Bounds along a uniform stretch of two electrons on charges 2 and 3/2

Two electrons move in the continuum around fixed point charges: X(1) and X(2) are a distance R apart. In atomic units Ĥ = h₁ + h₂ + 1/r₁₂ + 3/R, with h = −∇²/2 − 2/r_X(1) − (3/2)/r_X(2), and the last term of Ĥ is the Coulomb energy among the centres. A third electron is also added, with its own h and repulsions. The point group is C∞v, of whose rotations about the z axis only multiples of 45° are used to sort the states. Enclose the lowest singlet, triplet and doublet at R = 0.6, 1.25 and 2.5, and the two-electron levels between those sizes.

Bounds are rounded outwards (lower ones down, upper ones up), with a²L rounded down and the tangents' coefficients up. Gaps come from the printed numbers.

Certified lower bounds on the lowest few levels of h are:

R | 1σ | 2σ | 1π | 3σ
0.6 | −4.413 | −1.741 | −1.448 | −1.290
1.25 | −3.337 | −2.034 | −1.293 | −1.092
2.5 | −2.6152 | −1.9067 | −1.0512 | −0.9012

The electrons' repulsion is positive, so filling those levels gives a lower bound, called bare. Bazley's bound restores part of the repulsion, by the Cauchy–Schwarz inequality 1/r₁₂ ≥ (Q r₁₂ Q)⁻¹ on a set Q of orbital pairs. Correlated Gaussians give the upper bound. If that lies below Bazley's bound ρ on the next level of the same symmetry (or a later one, if several are treated together), their residual, weighted by the inverse kinetic energy, gives a third lower bound (Temple and Lehmann). The lowest singlet has no node and so is totally symmetric, while for other spins the lower bounds are taken over every symmetry and Gaussians are tried in the likeliest. The leading configurations' weights are uncertified. These first tables omit the Coulomb energy among the centres, and give in brackets the gap to the upper bound as a share of the trial function's mean electron repulsion W.

R | lowest singlet found | W | bare | Bazley | ρ | best enclosure
0.6 | ¹Σ⁺ (1σ)² 97% | 1.325 | −8.826 | −7.453 (4.8%) | −5.275 | [−7.38940343, −7.38939915] (0.00032%)
1.25 | ¹Σ⁺ (1σ)² 95% | 0.965 | −6.674 | −5.652 (5.8%) | −4.439 | [−5.59589455, −5.59588930] (0.00054%)
2.5 | ¹Σ⁺ (1σ)² 61%, 1σ 2σ 36% | 0.664 | −5.2304 | −4.3001 (5.5%) | −3.975 | [−4.2634568, −4.2634239] (0.0050%)

R | lowest triplet found | W | bare | Bazley | ρ | best enclosure
0.6 | ³Σ⁺ 1σ 2σ 95%, 1σ 4σ 3% | 0.680 | −6.154 | −5.424 (1.2%) | −5.201 | [−5.416342, −5.416029] (0.046%)
1.25 | ³Σ⁺ 1σ 2σ 98% | 0.625 | −5.371 | −4.730 (1.8%) | −4.007 | [−4.7185266, −4.7185064] (0.0032%)
2.5 | ³Σ⁺ 1σ 2σ 99% | 0.402 | −4.5219 | −4.1118 (0.96%) | −3.149 | [−4.10793355, −4.10792793] (0.0014%)

R | lowest doublet found | W | bare | Bazley | ρ | best enclosure
0.6 | ²Σ⁺ | 2.215 | −10.567 | −7.825 (3.3%) | −7.802 | [−7.825, −7.752] (3.3%)
1.25 | ²Σ⁺ | 2.180 | −8.708 | −6.313 (4.2%) | −5.96 | [−6.2392, −6.2209] (0.84%)
2.5 | ²Σ⁺ | 1.726 | −7.1371 | −5.298 (4.6%) | −4.815 | [−5.22153, −5.21904] (0.14%)

R | triplet − singlet with Bazley's bounds | with the best
0.6 | [1.96539915, 2.036971] | [1.97305715, 1.97337443]
1.25 | [0.86588930, 0.9334936] | [0.87736270, 0.87738815]
2.5 | [0.1516239, 0.19217207] | [0.15549035, 0.15552887]

Scaling lengths by R turns R²Ĥ into a kinetic energy plus R times a fixed potential, so for the total energy R²E is concave. At each size a, adding the centres' unrounded energy gives totals L ≤ E ≤ U. Chords of a²L bound R²E from below, and the trial function, of kinetic energy T, gives the tangent a²T + a(U − T)R from above. U is raised by 0.0001, which covers the rounding of T for R ≥ a/2.

a | singlet [L, U] | T | a²L | tangent | halfway to the next size
0.6 | [−2.3895, −2.3892] | 4.9981 | −0.8603 | 1.7994 − 4.4323R | E(0.925) ∈ [−3.43, −2.76]
1.25 | [−3.1959, −3.1957] | 3.2757 | −4.9936 | 5.1183 − 8.0892R | E(1.875) ∈ [−3.44, −2.85]
2.5 | [−3.0635, −3.0633] | 2.8185 | −19.1469 | 17.6157 − 14.7045R | —

a | triplet [L, U] | T | a²L | tangent | halfway to the next size
0.6 | [−0.4164, −0.4159] | 4.3265 | −0.1500 | 1.5576 − 2.8454R | E(0.925) ∈ [−2.21, −1.29]
1.25 | [−2.3186, −2.3184] | 3.8650 | −3.6229 | 6.0391 − 7.7292R | E(1.875) ∈ [−3.11, −2.43]
2.5 | [−2.9080, −2.9078] | 3.2418 | −18.1750 | 20.2613 − 15.3740R | —